The transverse-field Ising model on a polyhedron of 12 triangles and 2 quadrilaterals, at Γ = 2

With Pauli matrices on 10 sites, H = C − Γ Σ Xᵢ and C = Σ J ZᵢZⱼ over 22 bonds:
J = 1 on 1–7, 3–5, 4–6, 5–10, 6–9, 7–8
J = −1 on 1–2, 1–3, 1–4, 2–3, 2–8, 2–10, 3–4, 4–5, 4–7, 5–6, 5–9, 6–7, 7–9, 8–9, 8–10, 9–10
Bound the lowest energy E₀.

Bounds are rounded outwards (lower ones down, upper ones up), and the values g(b) are rounded down before they are summed. Errors come from the printed bounds.

C is least, −14, in 2 configurations, such as {5,6,7} down, which frustrates 4–5, 4–7, 5–9, 7–9. So −14 − 10×2 = −34 ≤ E₀ ≤ −20, the energy with every X = 1. Give each site half of its bonds' energy, of size at most ½Σ|J|. Xᵢ anticommutes with that, so E₀ ≥ −6×√(2² + 2²) − 4×√(2² + 2.5²) ≥ −29.777. That ignores frustration. Sharing out only 0.75C, and bounding the rest by C's minimum, E₀ ≥ −0.25×14 − 6×√(2² + 1.5²) − 4×√(2² + 1.875²) ≥ −29.466.

No off-diagonal element is positive, so E₀ ≥ min Hψ/ψ over configurations, for any ψ > 0 (Barta). Take ψ = r^(C/2) with r = 0.815. If flipping site i raises C by 2bᵢ, then Hψ/ψ = Σ g(bᵢ) with g(b) = −b/2 − 2×0.815ᵇ, which is at least −3.22 at b = 5, −2.883 at 4, −2.583 at 3, −2.329 at 2, −2.13 at 1, −2 at 0, −1.954 at −1, −2.012 at −2, −2.195 at −3, −2.534 at −4, −3.063 at −5. The worst configuration at each value of C:
C | configurations | down spins of the worst | Hψ/ψ
−14 | 2 | {5,6,7} | 6g(4) + 4g(1) ≥ −25.818
−12 | 8 | {5,6} | 3g(4) + 2g(3) + 3g(2) + g(1) + g(−1) ≥ −24.886
−10 | 8 | {6} | 2g(5) + g(4) + 4g(2) + g(0) + 2g(−1) ≥ −24.547
−8 | 32 | {5} | 3g(4) + 2g(2) + 3g(1) + g(−1) + g(−2) ≥ −23.663
−6 | 108 | {5,7} | 5g(4) + 4g(−1) + g(−4) ≥ −24.765
−4 | 112 | {3,5,6} | g(4) + g(3) + 3g(2) + g(1) + g(0) + 2g(−1) + g(−4) ≥ −23.025
−2 | 152 | {1,3,5,6,7} | 3g(4) + g(1) + g(0) + 2g(−1) + 2g(−2) + g(−3) ≥ −22.906
0 | 192 | {4,6} | g(5) + g(4) + 2g(2) + 2g(0) + g(−2) + 2g(−3) + g(−5) ≥ −24.226
2 | 148 | {1,5,7} | 2g(4) + 2g(2) + 2g(−1) + 2g(−3) + 2g(−4) ≥ −23.79
4 | 136 | {1,2,3,7,8} | g(3) + 2g(2) + g(0) + g(−1) + 3g(−2) + g(−3) + g(−5) ≥ −22.489
6 | 56 | {1,3,5,7} | 2g(4) + g(0) + g(−1) + 2g(−2) + 2g(−3) + g(−4) + g(−5) ≥ −23.731
8 | 32 | {2,4,6} | g(5) + 2g(0) + 3g(−2) + 2g(−3) + g(−4) + g(−5) ≥ −23.243
10 | 28 | {4,6,9} | g(4) + 4g(0) + g(−4) + 4g(−5) ≥ −25.669
14 | 8 | {1,3,5,7,8} | g(2) + 3g(−2) + 2g(−3) + 2g(−4) + 2g(−5) ≥ −23.949
18 | 2 | {2,4,6,9} | 4g(−2) + 2g(−4) + 4g(−5) ≥ −25.368
So Barta's bound is E₀ ≥ −25.818.

The eigenvector certifies −22.88321 ≤ E₀ ≤ −22.88320. It has mean X ≈ 0.82, and weight ≈ 0.091 on the 2 minima of C. Optimized Barta and Rayleigh bounds, with sizes counted after symmetry, and errors from that upper end relative to the 2.8832 that it gains below −20:
  log ψ ∝ C (1 parameter): −25.788 (101%) and −22.667 (7.5%)
  a weight per bond (7 parameters): −24.211 (46%) and −22.735 (5.1%)
  + ZᵢZⱼ at distance 2 (16 parameters): −23.319 (15%) and −22.870 (0.46%)
  + all ZᵢZⱼ (17 parameters): −23.258 (13%) and −22.8734 (0.34%)
  + any function of each bᵢ (29 parameters, 0.2 s): −23.070 (6.5%) and −22.8798 (0.12%)
Minimizing ⟨H⟩ subject only to ⟨O†O⟩ ≥ 0 needs no enumeration. It gives −23.273 (14%; 56 moments) with O spanned by 1 and single Paulis, −23.273 (14%; 145 moments) with bond ZZ too and −22.910 (0.93%; 1062 moments, 2 s) with all bond strings.

The two simple lower bounds at other fields, each retuned, with wC shared out among the sites and the rest bounded by C's minimum:
Γ | w | anticommutation ≥ | r | Barta ≥ | E₀ ≤
0.25 | 0.1 | −15.94 | 0.545 | −14.68 | −14.16
1 | 0.35 | −21.74 | 0.721 | −18.51 | −16.40
3 | 1 | −37.26 | 0.8621 | −34.29 | −31.81
10 | 1 | −102.42 | 0.9524 | −101.47 | −100.53